Barta's bound for the XXZ model on an open chain of 8

For 8 spins 1/2, H = Σ (SᵢˣSⱼˣ + SᵢʸSⱼʸ + 2 SᵢᶻSⱼᶻ) over 7 bonds: 1–2, 2–3, 3–4, 4–5, 5–6, 6–7, 7–8. Bound the lowest energy E with total Sᶻ = 0, and the step from E to the lowest energy with Sᶻ = 1.

Bounds are rounded outwards (lower ones down, upper ones up) unless marked “about”, and the stars' minima are rounded down. Errors and the step's range come from the printed bounds.

Rotating the sublattice {1,3,5,7} by π about z (Marshall) makes every exchange element −1/2, so E ≥ min Hψ/ψ for any ψ > 0 on the 70 configurations with 4 spins down. If a counts antiparallel bonds, ψ = 1 has Hψ/ψ = 3.5 − 1.5a. As a is at most 7 and averages 7×2×4×4/(8×7) = 4, −7 ≤ E ≤ −2.500.

Take ψ = tᵃ with t = 1.68. Exchanging an antiparallel bond's spins adds −½t^(the change in a) to the diagonal energy. The worst configuration at each a:
a | configurations | down spins of the worst | Hψ/ψ
7 | 2 | {1,3,5,7} | −3.5 − ½(2t⁻¹ + 5t⁻²) ≥ −4.982
6 | 6 | {2,3,5,7} | −2.5 − ½(t + 1 + t⁻¹ + 3t⁻²) ≥ −4.670
5 | 18 | {1,4,5,7} | −1.5 − ½(t² + t + 1 + t⁻¹ + t⁻²) ≥ −4.726
4 | 18 | {2,3,6,7} | −0.5 − ½(2t² + 2t) ≥ −5.003
3 | 18 | {1,2,5,6} | 0.5 − ½(3t²) ≥ −3.734
2 | 6 | {3,4,5,6} | 1.5 − ½(2t²) ≥ −1.323
1 | 2 | {1,2,3,4} | 2.5 − ½(t²) ≥ 1.088
So E ≥ −5.003. Raising t worsens the row a = 4, and lowering it a = 7. Numerically, those values of a hold 4.0% and 46% of the true state's weight.

For comparison, a star of d bonds with Sᶻ = m has its lowest level at −Δ/4 − ½√((d+1)²/4 + (Δ² − 1)m²) if |m| ≤ (d − 1)/2, where Δ = 2 is the zz coupling. Its polarized states, at Δd/4, lie higher. H is the sum of the stars of 1 and 2 bonds around {1,3,5,7}, with the minima −0.5 − 2/4 and −0.5 − ½√(1.5² + 3×0.5²), so E ≥ −1 − 3×1.367 = −5.101.

The eigenvector certifies −4.61128 ≤ E ≤ −4.61127. Barta's and Rayleigh's bounds, each optimized, with parameters counted after symmetry and errors relative to that upper end:
  tᵃ (1 parameter): −4.987 (8.1%) and −4.481 (2.8%)
  a factor per bond (4 parameters): −4.859 (5.4%) and −4.556 (1.2%)
  + pairs at distance 2 (7 parameters): −4.858 (5.4%) and −4.568 (0.94%)
  + all pairs (12 parameters): −4.633 (0.47%) and −4.61101 (0.0056%)
Rayleigh's best t is about 2.207, and at its unrounded value Barta's bound is about −7.6.

With 3 spins down, such functions give [−3.967, −3.95462]. So by them alone the step lies between −3.967 + 4.61101 = 0.64401 and −3.95462 + 4.633 = 0.67838. That sector's eigenvector certifies [−3.95470, −3.95469], and the two eigenvectors narrow the difference to [0.65657, 0.65659].